Energy bounds for the spin-½ XX chain with bonds from the substitution A → AB, B → BBA

An infinite chain has spins Sₙ of length ½ (ħ = 1). A bond of type A adds SˣₙSˣₙ₊₁ + SʸₙSʸₙ₊₁ to H, and one of type B adds 0.25 (SˣₙSˣₙ₊₁ + SʸₙSʸₙ₊₁). The letters are those of the infinite word that A → AB, B → BBA generates. Bound the ground-state energy per site, e.

Bounds are rounded outwards (lower ones down, upper ones up). Gaps come from the printed bounds.

The word begins ABBBABBABBAABBBABBAABBBA. The letter counts transform by [[1, 1], [1, 2]], with leading eigenvalue (3 + √5)/2, so A and B have frequencies (3 − √5)/2 and (−1 + √5)/2. Counting longer words in the substituted ones gives theirs likewise. Share each term equally among the windows of three spins that hold it. H is the sum of the windows' operators, so e is at least the mean of their lowest levels.

bonds | frequency | operator | lowest level
AA | (5 − 2√5)/5 | 0.5 (Sˣ₁Sˣ₂ + Sʸ₁Sʸ₂) + 0.5 (Sˣ₂Sˣ₃ + Sʸ₂Sʸ₃) | −√2/4 ≈ −0.3536
AB | (5 − √5)/10 | 0.5 (Sˣ₁Sˣ₂ + Sʸ₁Sʸ₂) + 0.125 (Sˣ₂Sˣ₃ + Sʸ₂Sʸ₃) | −√17/16 ≈ −0.2577
BA | (5 − √5)/10 | 0.125 (Sˣ₁Sˣ₂ + Sʸ₁Sʸ₂) + 0.5 (Sˣ₂Sˣ₃ + Sʸ₂Sʸ₃) | −√17/16 ≈ −0.2577
BB | (−5 + 3√5)/5 | 0.125 (Sˣ₁Sˣ₂ + Sʸ₁Sʸ₂) + 0.125 (Sˣ₂Sˣ₃ + Sʸ₂Sʸ₃) | −√2/16 ≈ −0.0884

So e ≥ −0.2100.

On four spins equal shares give −0.2119. Shares may depend on the word, if they still add up along the chain. These optimized and rounded ones do better:

bonds | frequency | operator | lowest level
AAB | (5 − 2√5)/5 | 0.4 (Sˣ₁Sˣ₂ + Sʸ₁Sʸ₂) + 0.5 (Sˣ₂Sˣ₃ + Sʸ₂Sʸ₃) + 0.15 (Sˣ₃Sˣ₄ + Sʸ₃Sʸ₄) | −√221/40 ≈ −0.3717
ABA | (25 − 11√5)/10 | 0.1 (Sˣ₁Sˣ₂ + Sʸ₁Sʸ₂) + 0.1 (Sˣ₃Sˣ₄ + Sʸ₃Sʸ₄) | −0.1
ABB | −2 + √5 | 0.1 (Sˣ₁Sˣ₂ + Sʸ₁Sʸ₂) + 0.1 (Sˣ₂Sˣ₃ + Sʸ₂Sʸ₃) + 0.05 (Sˣ₃Sˣ₄ + Sʸ₃Sʸ₄) | −√13/40 ≈ −0.0901
BAA | (5 − 2√5)/5 | 0.1 (Sˣ₁Sˣ₂ + Sʸ₁Sʸ₂) + 0.5 (Sˣ₂Sˣ₃ + Sʸ₂Sʸ₃) + 0.4 (Sˣ₃Sˣ₄ + Sʸ₃Sʸ₄) | −√2/4 ≈ −0.3536
BAB | (−5 + 3√5)/10 | 0.1 (Sˣ₁Sˣ₂ + Sʸ₁Sʸ₂) + 0.8 (Sˣ₂Sˣ₃ + Sʸ₂Sʸ₃) + 0.15 (Sˣ₃Sˣ₄ + Sʸ₃Sʸ₄) | −√281/40 ≈ −0.4191
BBA | −2 + √5 | 0.1 (Sˣ₂Sˣ₃ + Sʸ₂Sʸ₃) + 0.1 (Sˣ₃Sˣ₄ + Sʸ₃Sʸ₄) | −√2/20 ≈ −0.0707
BBB | (5 − 2√5)/5 | 0.2 (Sˣ₂Sˣ₃ + Sʸ₂Sʸ₃) + 0.05 (Sˣ₃Sˣ₄ + Sʸ₃Sʸ₄) | −√17/40 ≈ −0.1031

So e ≥ −0.2011.

On five spins equal shares give −0.2012. These optimized and rounded ones do better:

bonds | frequency | operator | lowest level
AABA | (25 − 11√5)/10 | 0.2 (Sˣ₁Sˣ₂ + Sʸ₁Sʸ₂) + 0.26 (Sˣ₂Sˣ₃ + Sʸ₂Sʸ₃) + 0.02 (Sˣ₃Sˣ₄ + Sʸ₃Sʸ₄) + 0.04 (Sˣ₄Sˣ₅ + Sʸ₄Sʸ₅) | −0.1851
AABB | (−15 + 7√5)/10 | 0.2 (Sˣ₁Sˣ₂ + Sʸ₁Sʸ₂) + 0.24 (Sˣ₂Sˣ₃ + Sʸ₂Sʸ₃) + 0.1 (Sˣ₃Sˣ₄ + Sʸ₃Sʸ₄) + 0.05 (Sˣ₄Sˣ₅ + Sʸ₄Sʸ₅) | −0.2005
ABAB | (25 − 11√5)/10 | 0.34 (Sˣ₃Sˣ₄ + Sʸ₃Sʸ₄) + 0.07 (Sˣ₄Sˣ₅ + Sʸ₄Sʸ₅) | −√1205/200 ≈ −0.1736
ABBA | (−15 + 7√5)/5 | 0.02 (Sˣ₁Sˣ₂ + Sʸ₁Sʸ₂) + 0.02 (Sˣ₂Sˣ₃ + Sʸ₂Sʸ₃) | −√2/100 ≈ −0.0141
ABBB | (5 − 2√5)/5 | 0.02 (Sˣ₁Sˣ₂ + Sʸ₁Sʸ₂) + 0.02 (Sˣ₂Sˣ₃ + Sʸ₂Sʸ₃) + 0.1 (Sˣ₃Sˣ₄ + Sʸ₃Sʸ₄) + 0.03 (Sˣ₄Sˣ₅ + Sʸ₄Sʸ₅) | −0.0633
BAAB | (5 − 2√5)/5 | 0.14 (Sˣ₁Sˣ₂ + Sʸ₁Sʸ₂) + 0.66 (Sˣ₂Sˣ₃ + Sʸ₂Sʸ₃) + 0.64 (Sˣ₃Sˣ₄ + Sʸ₃Sʸ₄) + 0.11 (Sˣ₄Sˣ₅ + Sʸ₄Sʸ₅) | −0.5267
BABB | (−5 + 3√5)/10 | 0.12 (Sˣ₁Sˣ₂ + Sʸ₁Sʸ₂) + 0.6 (Sˣ₂Sˣ₃ + Sʸ₂Sʸ₃) + 0.14 (Sˣ₃Sˣ₄ + Sʸ₃Sʸ₄) + 0.05 (Sˣ₄Sˣ₅ + Sʸ₄Sʸ₅) | −0.3414
BBAA | (5 − 2√5)/5 | 0.02 (Sˣ₁Sˣ₂ + Sʸ₁Sʸ₂) + 0.06 (Sˣ₂Sˣ₃ + Sʸ₂Sʸ₃) + 0.14 (Sˣ₃Sˣ₄ + Sʸ₃Sʸ₄) + 0.1 (Sˣ₄Sˣ₅ + Sʸ₄Sʸ₅) | −0.1089
BBAB | (−15 + 7√5)/5 | 0.02 (Sˣ₁Sˣ₂ + Sʸ₁Sʸ₂) + 0.08 (Sˣ₂Sˣ₃ + Sʸ₂Sʸ₃) + 0.38 (Sˣ₃Sˣ₄ + Sʸ₃Sʸ₄) + 0.07 (Sˣ₄Sˣ₅ + Sʸ₄Sʸ₅) | −0.2093
BBBA | (5 − 2√5)/5 | 0.02 (Sˣ₁Sˣ₂ + Sʸ₁Sʸ₂) + 0.08 (Sˣ₂Sˣ₃ + Sʸ₂Sʸ₃) + 0.02 (Sˣ₃Sˣ₄ + Sʸ₃Sʸ₄) | −√5/50 ≈ −0.0447

So e ≥ −0.1936.

From above, cut the chain into blocks in symmetrized ground states, so that cut bonds average to zero. For example, open blocks have ground energies −0.500 for A, −0.125 for B, −0.800 for AAB, −1.008 for ABA, −0.637 for ABB, −0.559 for BAB and −0.280 for BBB. Optimized cuts give e ≤ −0.162 for blocks of up to 2 spins, −0.1835 for 4, −0.1854 for 6, −0.1865 for 8, −0.1870 for 10, −0.1874 for 12 and −0.1875 for 14. With up to six, the main blocks are BAABB (30% of the spins), ABBAA (24%) and ABBA (17%). After 7 substitutions A and B become blocks of 610 and 987 spins that tile the chain with the frequencies of A and B. On them, matrix-product states of bond dimension 16 have energies of at most −115.18 and −185.98, so the mean energy over the mean length gives e ≤ −0.1885.

In the optimized lower bounds below, each window may pass to the next any operator on their common spins, which can beat the shares printed above. A gap is the distance to −0.1885, as a fraction of |e| ≈ 0.1885.

spins | words | equal shares | gap | optimized | gap | time
3 | 4 | −0.2100 | 11% | −0.210 | 11% | 0.08 s
4 | 7 | −0.2119 | 12% | −0.201 | 6.6% | 0.3 s
5 | 10 | −0.2012 | 6.7% | −0.1927 | 2.2% | 0.8 s
6 | 14 | −0.202 | 7.2% | −0.1917 | 1.7% | 3 s

Hence −0.1917 ≤ e ≤ −0.1885. The lower bound comes from the optimized windows of six spins in this table, by a separate certificate that is not printed.